Temple's bound for Li₄H₄¹⁵⁺ as a piece of the diamond lattice

Nuclei 1–8, of charges 1, 3, 3, 3, 3, 1, 1, 1, are fixed at (0,1,2), (1,0,1), (1,2,3), (2,1,0), (2,3,2), (3,2,1), (4,1,2) and (4,3,0), in units of 0.8/√3. An electron in ℝ³, at distances r₁, …, r₈ from them, has H = −½Δ − 1/r₁ − 3/r₂ − 3/r₃ − 3/r₄ − 3/r₅ − 1/r₆ − 1/r₇ − 1/r₈ in atomic units. We enclose its ground energy E from a trial function's mean ⟨H⟩ and variance σ².

Bounds are rounded outwards (lower ones down, upper ones up), and gaps come from the printed numbers. Each basis's ⟨H⟩ and Eckart's numerator are rounded up, and ρ and Eckart's denominator down.

The point group Cs makes the sites within {2,3} and {4,5} equivalent. The distances, which the sums use unrounded, are
site | to 1 | to 2 | to 3 | to 4 | to 5 | to 6 | to 7 | to 8 | others' charge/distance, summed | ⟨H⟩ in its 1s orbital
1 | 0 | 0.8 | 0.8 | 1.31 | 1.31 | 1.53 | 1.85 | 2.26 | 13.7 | −10.6
2 | 0.8 | 0 | 1.31 | 0.8 | 1.53 | 1.31 | 1.53 | 2.01 | 11.2 | −15.5
4 | 1.31 | 0.8 | 1.53 | 0 | 1.31 | 0.8 | 1.31 | 1.31 | 11.6 | −15.9
6 | 1.53 | 1.31 | 1.31 | 0.8 | 0.8 | 0 | 0.8 | 0.8 | 15.2 | −11.3
7 | 1.85 | 1.53 | 1.53 | 1.31 | 1.31 | 0.8 | 0 | 1.31 | 11.1 | −9.70
8 | 2.26 | 2.01 | 2.01 | 1.31 | 1.31 | 0.8 | 1.31 | 0 | 10.0 | −8.99

The ground state has no node, so the group leaves it unchanged, and all trial functions below are invariant too. If ρ is at most the next level of that symmetry, then ⟨(H−E)(H−ρ)⟩ ≥ 0, so E ≥ ⟨H⟩ − σ²/(ρ − ⟨H⟩) once ⟨H⟩ < ρ. Birman–Schwinger with N Sturmian shells on each of the 8 sites and a bounded tail certifies these floors under the first three such levels:
N | lowest | second | third | time
2 | −27.3 | −26.7 | −19.1 | 30 ms
4 | −18.8 | −16.7 | −13.3 | 60 ms
6 | −17.9 | −15.1 | −12.4 | 0.2 s
8 | −17.8 | −14.8 | −12.3 | 1.1 s
9 | −17.73 | −14.75 | −12.21 | 2.8 s
So take ρ = −14.8.

As a first trial function u, add up
e^(−8r₁²);
e^(−rᵢ²) + 8e^(−8rᵢ²) for i = 2,3;
10e^(−8rᵢ²) for i = 4,5;
5e^(−r₆²) + 2e^(−8r₆²);
−e^(−r₇²);
−2e^(−r₈²).
With T = −½Δ and V = T − H, normalized u has ⟨T⟩ = 4.09, ⟨V⟩ = 20.87, ‖Tu‖² = 62.3, 2⟨Tu,Vu⟩ = 246.3 and ⟨V²⟩ = 501.5. So ⟨H⟩ is in [−16.79, −16.78] and σ² = ‖Hu‖² − ⟨H⟩² ≈ 62.3 − 246.3 + 501.5 − 281.6, from unrounded integrals, is at most 35.9, which gives E ≥ −16.79 − 35.9/1.98 ≥ −35.0.

Now give each site Gaussians with exponents 0.2×2.5ʲ, j = 0–31 for s, 1–10 for p, 1–6 for d and 2–4 for f, and keep their combinations of that symmetry; the interval integrals take 32 s. Temple uses the Ritz vector, and Lehmann's bound is Temple's maximized over the basis, which grows in j or in angular momentum, whichever gives the smaller σ². The split is the percentage of σ² within 0.04 of a site, from 0.04 to 0.4, and beyond 0.4 (uncertified).
basis | size | ⟨H⟩ | σ² ≤ | split | Temple | Lehmann | its gap/(−E)
s, j≤3 | 24 | −16.84 | 25.0 | 32/50/18 | −29.1 | −27.4 | 60%
s, j≤6 | 42 | −17.24 | 18.2 | 70/17/13 | −24.7 | −23.3 | 34%
s, j≤10 | 66 | −17.26 | 6.49 | 45/19/36 | −19.9 | −19.8 | 14%
sp, j≤10 | 206 | −17.637 | 3.03 | 87/4/9 | −18.71 | −18.59 | 5.4%
sp, j≤15 | 236 | −17.637 | 0.665 | 42/14/44 | −17.88 | −17.85 | 1.2%
spd, j≤15 | 368 | −17.655 | 0.299 | 92/2/6 | −17.76 | −17.76 | 0.59%
spd, j≤20 | 398 | −17.6553 | 0.0513 | 55/11/34 | −17.674 | −17.672 | 0.095%
spd, j≤25 | 428 | −17.65537 | 0.0263 | 13/20/67 | −17.6646 | −17.6632 | 0.044%
spdf, j≤25 | 518 | −17.65598 | 0.00414 | 70/10/20 | −17.6575 | −17.6574 | 0.0080%
spdf, j≤31 | 554 | −17.655987 | 0.00147 | 17/28/55 | −17.65651 | −17.65644 | 0.0026%
In the last row Temple's bound is 0.00147/2.86 ≈ 0.00051 under ⟨H⟩, and beats the Sturmian floor −17.73.

Raising the top exponent from 186265 to 1.8×10⁷ divides σ² by 5.8 and lifts Temple's bound by 0.086, while the unrounded ⟨H⟩ moves by 6×10⁻⁸. A missing cusp costs variance in proportion to (charge × ψ)² at the site. The best ψ has |ψ| = 0.31 at {1}, |ψ| = 1.2 at {2,3}, |ψ| = 1.5 at {4,5}, |ψ| = 0.46 at {6}, |ψ| = 0.079 at {7} and |ψ| = 0.041 at {8}, which, counting every site, predicts shares of <1%, 39%, 61%, <1%, <1% and <1%; within 0.04 of the sites, the row spd, j≤15 has <1%, 42%, 58%, <1%, <1% and <1%.

Leaving out some of the 554 functions moves the two unrounded bounds as follows:
left out | ⟨H⟩ rises by | Lehmann falls by
j>10 | 5.2×10⁻⁵ | 0.81
exponents up to 0.5 | 2.1×10⁻⁶ | 2.0×10⁻⁵
p | 0.0074 | 0.11
d | 0.0039 | 0.035
f | 0.00061 | 0.0059
those on {1} | 0.00093 | 0.015
those on {2,3} | 0.14 | 0.14
those on {4,5} | 0.18 | 0.28
those on {6} | 0.0018 | 0.027
those on {7} | 5.6×10⁻⁵ | 0.0015
those on {8} | 2.1×10⁻⁵ | 0.00048

The second level's floor from N = 2, −26.7, is under E itself and can't serve as ρ. With ρ = −16.7 from N = 4, Temple's last gap would be 0.0015 in place of 0.00051. Ignoring symmetry, ρ couldn't exceed the first excited level, about −16.33 (uncertified), which would widen the gap at least 2.1-fold. Lehmann's method with two levels under ρ = −12.3 gives E ≥ −17.65623. Its floor for the second level of this symmetry, with the second Ritz value, puts that level in [−14.64411, −14.64380], which is [3.01187, 3.01243] above E. By Eckart's inequality, at most (⟨H⟩ − E)/(ρ − E) ≤ 0.00025/2.85 ≤ 8.8×10⁻⁵ of the last Ritz vector's squared norm lies outside the true state. Altogether −17.65623 ≤ E ≤ −17.655987.